Bounds along a uniform stretch of F₂¹⁶⁺

Two electrons move in the continuum around fixed nuclei: F(1) and F(2) are a distance R apart. In atomic units Ĥ = h₁ + h₂ + 1/r₁₂ + 81/R, with h = −∇²/2 − 9/r_F(1) − 9/r_F(2), and the last term of Ĥ is the Coulomb energy among the centres. The point group is D∞h, of whose rotations about the z axis only multiples of 45° are used to sort the states. Enclose the lowest singlet and triplet at R = 0.15, 0.25, 0.4, 0.6, 0.8 and 1.25, and the two-electron levels between those sizes.

Bounds are rounded outwards (lower ones down, upper ones up), with a²L rounded down and the tangents' coefficients up. Gaps come from the printed numbers.

Certified lower bounds on the lowest few levels of h are:

R | 1σg | 1σu | 2σg | 1πu
0.15 | −105.529 | −49.115 | −32.248 | −37.148
0.25 | −84.600 | −55.253 | −28.264 | −33.829
0.4 | −67.679 | −56.740 | −24.269 | −29.507
0.6 | −57.003 | −54.212 | −25.127 | −25.206
0.8 | −52.209 | −51.575 | −24.860 | −22.111
1.25 | −47.723 | −47.705 | −20.854 | −17.809

The electrons' repulsion is positive, so filling those levels gives a lower bound, called bare. Bazley's bound restores part of the repulsion, by the Cauchy–Schwarz inequality 1/r₁₂ ≥ (Q r₁₂ Q)⁻¹ on a set Q of orbital pairs. Correlated Gaussians give the upper bound. If that lies below Bazley's bound ρ on the next level of the same symmetry (or a later one, if several are treated together), their residual, weighted by the inverse kinetic energy, gives a third lower bound (Temple and Lehmann). The lowest singlet has no node and so is totally symmetric, while for other spins the lower bounds are taken over every symmetry and Gaussians are tried in the likeliest. The leading configurations' weights are uncertified. These first tables omit the Coulomb energy among the centres, and give in brackets the gap to the upper bound as a share of the trial function's mean electron repulsion W.

R | lowest singlet found | W | bare | Bazley | ρ | best enclosure
0.15 | ¹Σg⁺ (1σg)² over 99% | 6.917 | −211.058 | −204.542 (7.4%) | −134.83 | [−204.0279453, −204.0279111] (0.00049%)
0.25 | ¹Σg⁺ (1σg)² over 99% | 5.387 | −169.200 | −164.102 (7.5%) | −110.36 | [−163.6972827, −163.6972261] (0.0011%)
0.4 | ¹Σg⁺ (1σg)² 99% | 4.000 | −135.358 | −131.458 (7.0%) | −109.66 | [−131.179603, −131.179479] (0.0031%)
0.6 | ¹Σg⁺ (1σg)² 91%, (1σu)² 8% | 2.527 | −114.006 | −111.124 (5.3%) | −104.66 | [−110.989375, −110.988899] (0.019%)
0.8 | ¹Σg⁺ (1σg)² 65%, (1σu)² 34% | 1.370 | −104.418 | −102.621 (12%) | −74.81 (above two levels) | [−102.461891, −102.461841] (0.0036%)
1.25 | ¹Σg⁺ (1σg)² 50%, (1σu)² 49% | 0.805 | −95.446 | −94.624 (0.63%) | −90.6 | [−94.619225, −94.618901] (0.040%)

R | lowest triplet found | W | bare | Bazley | ρ | best enclosure
0.15 | ³Σu⁺ 1σg 1σu over 99% | 3.900 | −154.644 | −150.776 (1.9%) | −123.74 | [−150.700427, −150.700138] (0.0074%)
0.25 | ³Σu⁺ 1σg 1σu over 99% | 3.380 | −139.853 | −136.517 (2.2%) | −103.55 | [−136.4412619, −136.4411717] (0.0027%)
0.4 | ³Σu⁺ 1σg 1σu over 99% | 2.520 | −124.419 | −121.923 (1.9%) | −86.17 | [−121.8745598, −121.8745061] (0.0021%)
0.6 | ³Σu⁺ 1σg 1σu over 99% | 1.734 | −111.215 | −109.484 (1.1%) | −77.18 | [−109.4647991, −109.4647700] (0.0017%)
0.8 | ³Σu⁺ 1σg 1σu over 99% | 1.280 | −103.784 | −102.505 (12%) | −74.49 | [−102.3564256, −102.3563986] (0.0021%)
1.25 | ³Σu⁺ 1σg 1σu over 99% | 0.805 | −95.428 | −94.624 (0.64%) | −67.12 | [−94.6188598, −94.6188143] (0.0057%)

R | triplet − singlet with Bazley's bounds | with the best
0.15 | [53.2519111, 53.841862] | [53.3274841, 53.3278073]
0.25 | [27.1802261, 27.6608283] | [27.2559642, 27.2561110]
0.4 | [9.256479, 9.5834939] | [9.3049192, 9.3050969]
0.6 | [1.504899, 1.6592300] | [1.5240999, 1.5246050]
0.8 | [−0.043159, 0.2646014] | [0.1054154, 0.1054924]
1.25 | [−0.005099, 0.0051857] | [0.0000412, 0.0004107]

Scaling lengths by R turns R²Ĥ into a kinetic energy plus R times a fixed potential, so for the total energy R²E is concave. At each size a, adding the centres' unrounded energy gives totals L ≤ E ≤ U. Chords of a²L bound R²E from below, and the trial function, of kinetic energy T, gives the tangent a²T + a(U − T)R from above. U is raised by 0.0001, which covers the rounding of T for R ≥ a/2.

a | singlet [L, U] | T | a²L | tangent | halfway to the next size
0.15 | [335.9720, 335.9722] | 124.5640 | 7.5593 | 2.8027 + 31.7113R | E(0.2) ∈ [219.7, 227.8]
0.25 | [160.3027, 160.3029] | 87.6735 | 10.0189 | 5.4796 + 18.1574R | E(0.325) ∈ [101.4, 107.8]
0.4 | [71.3203, 71.3207] | 70.7629 | 11.4112 | 11.3221 + 0.2232R | E(0.5) ∈ [40.1, 45.8]
0.6 | [24.0106, 24.0113] | 73.0721 | 8.6438 | 26.3060 − 29.4364R | E(0.7) ∈ [8.0, 11.7]
0.8 | [−1.2119, −1.2117] | 79.6238 | −0.7757 | 50.9593 − 64.6684R | E(1.025) ∈ [−22.6, −14.6]
1.25 | [−29.8193, −29.8188] | 80.9398 | −46.5927 | 126.4685 − 138.4482R | —

a | triplet [L, U] | T | a²L | tangent | halfway to the next size
0.15 | [389.2995, 389.3000] | 122.6619 | 8.7592 | 2.7599 + 39.9958R | E(0.2) ∈ [256, 269]
0.25 | [187.5587, 187.5590] | 107.3815 | 11.7224 | 6.7114 + 20.0444R | E(0.325) ∈ [116.5, 124.8]
0.4 | [80.6254, 80.6256] | 89.7278 | 12.9000 | 14.3565 − 3.6408R | E(0.5) ∈ [44.1, 50.2]
0.6 | [25.5352, 25.5354] | 81.7101 | 9.1926 | 29.4157 − 33.7048R | E(0.7) ∈ [8.6, 11.9]
0.8 | [−1.1065, −1.1062] | 80.7780 | −0.7082 | 51.6980 − 65.5073R | E(1.025) ∈ [−22.6, −14.7]
1.25 | [−29.8189, −29.8187] | 80.9415 | −46.5921 | 126.4711 − 138.4502R | —